Bosons with frustrated hopping on the body-centred tetragonal lattice at fixed chemical potential: moment bootstrap

Each site of the infinite body-centred tetragonal lattice (square layers, each site above the centre of a square) holds any number of bosons, n = b†b. A site has 4 in-plane bonds and 8 interlayer bonds.
H = Σ_in-plane (b_i†b_j + h.c.) + ¼ Σ_interlayer (b_i†b_j + h.c.) + 2 Σ n_i(n_i − 1) − (3/2) Σ n_i.
Bound e, the lowest energy per site over all particle numbers.

Bounds and proved ranges are rounded outwards (lower ends down, upper ends up). Gaps come from the rounded bounds.

For a first lower bound, dropping (b_i + b_j)†(b_i + b_j) ≥ 0 from every bond leaves 2n(n − 1) − (15/2)n on each site. For n = 0, 1, 2, … this convex function starts 0, −15/2, −11, −21/2, −6, so e ≥ −11.

Trial states give the upper bounds −4.767 from a mean-field product with ⟨n⟩ = 1.64 and |⟨b⟩| = 1.22; −4.809 from a product of clusters of 4 sites.

The bootstrap works with the moments of a large periodic lattice's ground state, which stays a ground state when averaged over the space group, complex conjugation and the global phase. Let 1 be a neighbour of site 0 across an in-plane bond and 2 be a neighbour across an interlayer bond, and average over the choices. Then
e = −(3/2)⟨n⟩ + 2⟨b†²b²⟩ + 4⟨b₀†b₁⟩ + 2⟨b₀†b₂⟩.
Minimizing this under constraints that the ground state obeys gives a lower bound. For any operators O, the matrix ⟨O†O′⟩ is positive (positivity), and ⟨[H, O]⟩ = 0 (stationarity). As no O can lower the energy, the matrix G(O, O′) = ½⟨O†[H, O′] + O′†[H, O]⟩ is positive too (stability). For example,
G(b, b) = (3/2)⟨n⟩ − 4⟨b†²b²⟩ − 4⟨b₀†b₁⟩ − 2⟨b₀†b₂⟩
G(b†, b†) = −3/2 + (13/2)⟨n⟩ + 4⟨b†²b²⟩ + 4⟨b₀†b₁⟩ + 2⟨b₀†b₂⟩
G(n, n) = −4⟨b₀†b₁⟩ − 2⟨b₀†b₂⟩
G(b², b²) = −⟨b†²b²⟩ − 8⟨b†³b³⟩ − 8⟨b₀†²b₀b₁⟩ − 4⟨b₀†²b₀b₂⟩
G(b†b², b†b²) = −(5/2)⟨b†²b²⟩ − (21/2)⟨b†³b³⟩ − 4⟨b†⁴b⁴⟩ − 8⟨b₀†²b₀b₁⟩ − 4⟨b₀†²b₀b₂⟩ − 4⟨b₀†³b₀²b₁⟩ − 2⟨b₀†³b₀²b₂⟩
G(b†², b†²) = 2 + 52⟨n⟩ + 49⟨b†²b²⟩ + 8⟨b†³b³⟩ + 16⟨b₀†b₁⟩ + 8⟨b₀†b₂⟩ + 8⟨b₀†²b₀b₁⟩ + 4⟨b₀†²b₀b₂⟩
G(b, b†b²) = −(5/2)⟨b†²b²⟩ − 4⟨b†³b³⟩ − 4⟨b₀†²b₀b₁⟩ − 2⟨b₀†²b₀b₂⟩

The first rung is positivity for the operators 1, b₀², b₀³, and b, b† and n on site 0 and its 12 neighbours. Later rungs add stationarity and stability, which grow with the moments in use, and these groups of operators with their adjoints (not counting any that the first rung has):
hops (24 operators): b_i†b_j, n_j on bonds at site 0
cubics (122 operators): b_i, n_i b_i, n_i b_j, b_i†b_j² on the hops' bonds
pairs (49 operators): b_i², b_i b_j there
quartics (73 operators): b_i†²b_i², b_i†²b_i b_j, n_i n_j there
integers: ⟨O†(n₀ − m)(n₀ − m − 1)O′⟩ is positive, for m = 0…3 and O of degree 2 or less
Each dual certificate is checked in interval arithmetic. Its residual is controlled by a priori bounds ⟨b†ᵏbᵏ⟩ ≤ 2.9, 5.4, 11, 22, … for k = 1, 2, …, which follow from G(bᵏ, bᵏ) ≥ 0.

Each row keeps the earlier constraints. Where there was a choice, the first column shows the gap that each candidate would leave, and the best was taken. Gaps to −4.809 are relative to the size of the best trial state's hopping energy, which is 6.00.
gap if added | added | moments | largest matrix | e ≥ | gap | seconds (other candidates excluded)
– | first rung | 19 | 14 | −7.032 | 37% | 0.03
– | stationarity and stability | 36 | 14 | −7.032 | 37% | 0.05
hops 8.4%, cubics 13%, pairs 37%, quartics 30%, integers 37%* | hops | 313 | 38 | −5.311 | 8.4% | 0.7
cubics 5.8%, pairs 7.1%, quartics 5.5%, integers 8.4% | quartics | 842 | 111 | −5.141 | 5.5% | 4
cubics 4.9%, pairs 5.5%, integers 5.3% | cubics | 2486 | 111 | −5.105 | 4.9% | 64
pairs 4.9%, integers 4.9% | pairs | 2486 | 111 | −5.105 | 4.9% | 62
– | integers | 2486 | 111 | −5.104 | 4.9% | 64
The last rung has 110 stationarity equations. Its gap is 7.4% without stability, 6.0% without hops, 5.8%* without quartics, 5.3% without cubics and still 4.9% without any one of pairs, integers or stationarity. An asterisk means that the solver stalled short of the optimum, and the entry is the best that was certified with those constraints or some of them.

Some optimal moments of the first and last rungs follow. They are uncertified, and quantities at an optimum use their unrounded values. Extremizing a moment on the last rung, with the energy held below the best trial state's, proves a range for it. A dash marks a first-rung moment that isn't in e, or a range that wasn't calculated.
moment | first rung | last rung | proved range
⟨n⟩ | 1.87 | 1.67 | 1.45 to 1.79
⟨b†²b²⟩ | 1.64 | 1.81 | 1.28 to 2.12
⟨b₀†b₁⟩ | −1.87 | −1.55 | −1.66 to −1.26
⟨b₀†b₂⟩ | 0.000 | −0.010 | –
⟨n₀n₁⟩ | – | 2.628 | –
⟨b†³b³⟩ | – | 1.156 | –
At the last optimum, G(b, b†b²)² ≤ G(b, b) G(b†b², b†b²) reads 0.939² ≤ 1.48 × 4.11. The density is strictly between 1 and 2, which excludes a Mott insulator of integer filling. In all, −5.104 ≤ e ≤ −4.809. Fitted to the last rung's moments, the operator A ≈ b₀ + 0.38n₀b₀ + 0.27 Σ_in-plane b_j + 0.2 Σ_interlayer b_j − 0.011n₀ Σ_in-plane b_j + 0.016n₀ Σ_interlayer b_j + 0.094 Σ_in-plane n_j b_j + 0.098 Σ_interlayer n_j b_j has ⟨A†A⟩ = 0.00036 before rounding, against 1.7 for its first term alone, so its square is a nearly tight constraint.

With stationarity, stability, hops, quartics and cubics added, at other chemical potentials:
coefficient of Σ n | e ≥ | trial state's e | ⟨n⟩
1/2 | −2.29 | −2.05 | 0.91 to 1.26
−1/2 | −3.57 | −3.29 | 1.18 to 1.53
−5/2 | −6.91 | −6.58 | 1.72 to 2.05
−7/2 | −8.98 | −8.62 | 1.98 to 2.31